The saturation field of a spin-(1, ½, ½, ½) Heisenberg strip with four sites, one pentagon and one pendant spin per cell

Each cell n ∈ ℤ has spins aₙ, bₙ, cₙ and dₙ of lengths 1, ½, ½ and ½ (ħ = 1), and

H = H₀ − h Sᶻ_total, with H₀ = Σₙ [aₙ·bₙ + aₙ·dₙ + dₙ·aₙ₊₁ + bₙ·cₙ + bₙ·bₙ₊₁].

Bracket h_sat, the least h at which the polarized state is a ground state.

Upper bounds are rounded up.

The polarized state has ⟨H₀⟩ = 3 × 1/2 + 2 × 1/4 = 2 per cell. A magnon (one spin lowered by a step) of momentum k costs an eigenvalue of h + T, where the Hermitian matrix T has

T_aa = −1.5, T_bb = −2.5 + cos k, T_cc = −0.5, T_dd = −2, T_ab = 0.5√2, T_ac = 0, T_ad = 0.5√2 (1 + e^(−ik)), T_bc = 0.5, T_bd = 0, T_cd = 0.

With u = cos k, det(h + T) = h⁴ + uh³ − 6.5h³ − 5uh² + 13h² − u²h + 6.75uh − 8.25h + 0.5u² − 2u + 1.5. This is h(h³ − 5.5h² + 8h − 2.5) at k = 0 and (h − 2)(h³ − 5.5h² + 7h − 2) at k = π. Over all k, the largest root in h occurs at k = π. Below it a magnon lowers the energy, so h_sat ≥ h₁ ≈ 3.79387.

For each spin let ν = s − Sᶻ and β = S⁺/√(2s). Then, summing the quadratic form over sites, H = const + β†(h + T)β + V, with

V = Σₙ [ν(aₙ)ν(bₙ) + ν(aₙ)ν(dₙ) + ν(dₙ)ν(aₙ₊₁) + ν(bₙ)ν(cₙ) + ν(bₙ)ν(bₙ₊₁) + (h − 1.5) ν(aₙ)(ν(aₙ) − 1)/2].

Every part is nonnegative at h₁, so h_sat = h₁ exactly.

For comparison, H is the sum of the translates of

K = (1/2) (a₁·b₁ + a₂·b₂) + a₁·d₁ + d₁·a₂ + b₁·c₁ + b₁·b₂ − h[(1/2) (aᶻ₁ + aᶻ₂ + bᶻ₁ + bᶻ₂) + cᶻ₁ + dᶻ₁],

whose polarized state lies below all its states with 1, 2, 3 and 4 magnons beyond h ≈ 3.9404, 3.367, 2.654 and 2.148 respectively (no larger number needs more than the highest of these), so h_sat ≤ 3.941. Adding to K the best terms that cancel between translates gives 3.79388.

With coupling g on bₙ·bₙ₊₁, the cluster a₁…d₂ confirms each h₁ as h_sat to 0.00001:

g | h₁ | reached at
−1 | 3.3131 | k = 0
0.25 | 3.3131 | k = 0
0.5 | 3.3131 | k = 0
1.5 | 4.7148 | k = π
2 | 5.6683 | k = π
3 | 7.6169 | k = π